Quenched free energy of a disordered antiferromagnetic Ising chain in a field

Ising spins ± sit on an infinite chain. A step adds a spin, with weight x if it differs from the last one, times u if it is +. Steps are independently of type A with (x, u) = (4, 6), B with (x, u) = (6, 2) or C with (x, u) = (3, 3), with probabilities 1/2, 1/4 and 1/4. Bound γ = lim ⟨ln Z⟩/N = −βf per step.

Bounds are rounded outwards (lower ones down, upper ones up), as are the least and greatest ratios below. Gaps come from the printed numbers.

The state is the last spin, + or −. From the old state (row) to the new (column), the transfer matrices are A = [6 4; 24 1], B = [2 6; 12 1] and C = [3 3; 9 1].

By Jensen, averaging Z itself bounds γ from above: (1/2)A + (1/4)B + (1/4)C = [17 17; 69 4]/4 has the characteristic polynomial 16λ² − 84λ − 1105 and top eigenvalue (21 + √4861)/8 ≈ 11.3401, so γ ≤ 2.4284. Multiplying each type's matrix by some c > 0 only adds ⟨ln c⟩ to γ, but can improve this annealed bound (Morita). Annealing shifts the types' frequencies to 0.607, 0.231 and 0.162, and c = (3, 4, 6) counters that. It gives [31 33; 123 8]/2, with eigenvalue (39 + √16765)/4 ≈ 42.1199, and subtracting (1/2) ln 3 + (1/4) ln 4 + (1/4) ln 6 leaves γ ≤ 2.3968. Such weights on runs of 2 and 3 steps give 2.39597 and 2.39586. From below, ln Z is convex in the entries' logarithms, so each entry may be replaced by its geometric mean: [3.8337 4.1195; 15.793 1] has eigenvalue 10.6063, and γ ≥ 2.3614.

End the product of matrices with the column e = (2, 3), which doesn't change γ. A step M after the k steps W multiplies Z by a weighted mean of the ratios of WMe's components to We's, whatever came earlier. So the mean logarithms of the least and greatest ratio bound γ.
k = 0: Ae = (24, 51): 12 to 17; Be = (22, 27): 9 to 11; Ce = (15, 21): 7 to 15/2. So (1/2) ln 12 + (1/4) ln 9 + (1/4) ln 7 ≤ γ ≤ (1/2) ln 17 + (1/4) ln 11 + (1/4) ln(15/2), or 2.278 ≤ γ ≤ 2.520.
k = 1: AAe = (348, 627): 209/17 to 29/2; ABe = (240, 555): 10 to 185/17; ACe = (174, 381): 29/4 to 127/17; BAe = (354, 339): 113/9 to 177/11; BBe = (206, 291): 103/11 to 97/9; BCe = (156, 201): 78/11 to 67/9; CAe = (225, 267): 89/7 to 15; CBe = (147, 225): 49/5 to 75/7; CCe = (108, 156): 36/5 to 52/7. So 2.325 ≤ γ ≤ 2.452.
k = 2: AAAe = (4596, 8979): 383/29 to 14.321; AABe = (3660, 6315): 10.071 to 305/29; AACe = (2568, 4557): 7.267 to 214/29; ABAe = (3480, 8835): 29/2 to 589/37; ABBe = (2400, 5235): 349/37 to 10; ABCe = (1740, 3945): 263/37 to 29/4; ACAe = (2418, 5667): 403/29 to 14.875; ACBe = (1782, 3753): 9.850 to 297/29; ACCe = (1272, 2748): 916/127 to 212/29; BAAe = (4458, 4803): 743/59 to 14.169; BABe = (3810, 3435): 10.132 to 635/59; BACe = (2634, 2469): 823/113 to 439/59; BBAe = (2742, 4587): 13.310 to 1529/97; BBBe = (2158, 2763): 921/97 to 10.476; BBCe = (1518, 2073): 691/97 to 759/103; BCAe = (2052, 2967): 171/13 to 989/67; BCBe = (1644, 1989): 663/67 to 137/13; BCCe = (1152, 1452): 484/67 to 96/13; CAAe = (2925, 3759): 13 to 1253/89; CABe = (2385, 2715): 905/89 to 53/5; CACe = (1665, 1947): 649/89 to 37/5; CBAe = (2079, 3525): 99/7 to 47/3; CBBe = (1491, 2145): 143/15 to 71/7; CBCe = (1071, 1605): 107/15 to 51/7; CCAe = (1476, 2292): 41/3 to 191/13; CCBe = (1116, 1548): 129/13 to 31/3; CCCe = (792, 1128): 94/13 to 22/3. The unrounded ratios give 2.365 ≤ γ ≤ 2.431.

Gaps are relative to the plain annealed bound's excess over the last row's midpoint, 0.0326.
k | sequences | γ ≥ | γ ≤ | gap | time
2 | 27 | 2.365 | 2.431 | 202% | <0.01 s
3 | 81 | 2.377 | 2.411 | 104% | <0.01 s
4 | 243 | 2.388 | 2.406 | 55% | <0.01 s
5 | 729 | 2.3910 | 2.3998 | 27% | <0.01 s
6 | 2,187 | 2.3937 | 2.3983 | 14% | 0.01 s
7 | 6,561 | 2.3945 | 2.3969 | 7.4% | 0.03 s
8 | 19,683 | 2.3952 | 2.3965 | 4.0% | 0.07 s
10 | 177,147 | 2.39567 | 2.39599 | 0.98% | 0.7 s

The periodic chain ABCA = [8520 2380; 16710 6265] grows at 2.3831 per step, below γ. Long pure stretches, with eigenvalues (7 + √409)/2, 10 and 2 + 2√7, give 2.3778, below γ.